A strict-correlation bound on the ground state of three electrons hopping on 7 sites in a row

A finite lattice model has three spin-polarized electrons, at most one per site. The sites are at A 0, B 1, C 2, D 3, E 4, F 5, G 6. The Coulomb pair energy 36/r is rounded to w = 36, 18, 12, 9, 7, 6 at distances r = 1, 2, 3, 4, 5, 6. A uniform field, adding 2 per unit of the first coordinate, gives the rounded site energies v = A 0, B 2, C 4, D 6, E 8, F 10, G 12. With n_i counting the particles on site i, the Hamiltonian is Ĥ = T + Σ v_i n_i + W, where W is the total repulsion and T hops with amplitude −t = −15 along the bonds AB, BC, CD, DE, EF, FG. E₀ is its lowest eigenvalue.

Bounds are rounded outwards (lower ones down, upper ones up). Gaps come from the printed numbers.

The pair energies are
   B  C  D  E  F  G
A 36 18 12  9  7  6
B    36 18 12  9  7
C       36 18 12  9
D          36 18 12
E             36 18
F                36

Upper bounds. Without hopping, the best configuration (list of occupied sites) is ADG, with repulsion 12 + 6 + 12 = 30 and site energy 18, so E₀ ≤ 48. A trial vector from diagonalizing 35 states gives E₀ ≤ 0.35, with ⟨n⟩ = A 0.66, B 0.34, C 0.35, D 0.49, E 0.23, F 0.44, G 0.48 (rounding makes them total 2.99). Gaps are relative to the 47.65 that hopping gains.

Lower bounds. For any potential u, Ĥ = (T + Σ (v_i + u_i) n_i) + (W − Σ u_i n_i). The first part describes free fermions, and is at least the sum of its lowest filled levels, which are rounded down here. The second is classical, and is at least its minimum over the 35 configurations.
1. Take u = 0. The filled levels sum to −22.89 − 15.04 − 5.37 = −43.30. The classical minimum is 30, at ADG. So E₀ ≥ −13.30 (gap 29%).
2. Take u = −v, which leaves bare hopping. The filled levels sum to −27.72 − 21.22 − 11.49 = −60.43. The classical minimum is 30 + 18 = 48, at ADG. So E₀ ≥ −12.43 (gap 27%).
3. Take the mean field of the trial occupations, Σ_{j≠i} w_ij ⟨n_j⟩, rounded and shifted: u = (0, 23, 24, 17, 26, 14, 3). The filled levels sum to −8.77 − 0.87 + 6.24 = −3.40. The classical minimum is 37 − 52 = −15, at BEG. So E₀ ≥ −18.40 (gap 39%).
4. Maximize over u, which is Kohn–Sham theory with the strictly correlated functional, and round: u = (8, 15, 15, 15, 15, 7, 0). The filled levels sum to −9.56 − 5.52 + 3.78 = −11.30. The classical minimum is 45 − 38 = 7, at ACE (tied with ACF, ADF, ADG, BDG and BEG). So E₀ ≥ −4.30 (gap 9.8%).

Before u is rounded, mixtures of the free ground states and of the classical minima share one density, A 0.60, B 0.40, C 0.38, D 0.43, E 0.27, F 0.46, G 0.46 (uncertified). The determinant of the filled levels is itself a trial state, with energy at most 1.6. The gap of 4.65 has two sources: the trial vector lies 0.95 above step 4's sum of levels and 3.70 above its classical minimum. Eight of the vector's likeliest configurations are
configuration | repulsion W | Σu | W − Σu above its minimum | probability
ADG | 12 + 6 + 12 = 30 | 23 | 0 | 0.144
ADF | 12 + 7 + 18 = 37 | 30 | 0 | 0.137
ACF | 18 + 7 + 12 = 37 | 30 | 0 | 0.120
ACG | 18 + 6 + 9 = 33 | 23 | 3 | 0.095
BDG | 18 + 7 + 12 = 37 | 30 | 0 | 0.088
BDF | 18 + 9 + 18 = 45 | 37 | 1 | 0.077
AEG | 9 + 6 + 18 = 33 | 23 | 3 | 0.053
BEG | 12 + 7 + 18 = 37 | 30 | 0 | 0.042

Changing the hopping, with u optimized anew and each gap relative to that hopping's gain:
t | E₀ ≥, with u = 0 | E₀ ≥, best u | E₀ ≤ | gap
1 | 35.5 | 46.599 | 46.904 | 28%
2 | 34.0 | 43.84 | 44.78 | 29%
8 | 14.1 | 22.69 | 26.12 | 16%
15 | −13.3 | −4.30 | 0.35 | 9.8%
20 | −33.3 | −23.96 | −18.86 | 7.6%
80 | −274.4 | −263.83 | −257.83 | 2.0%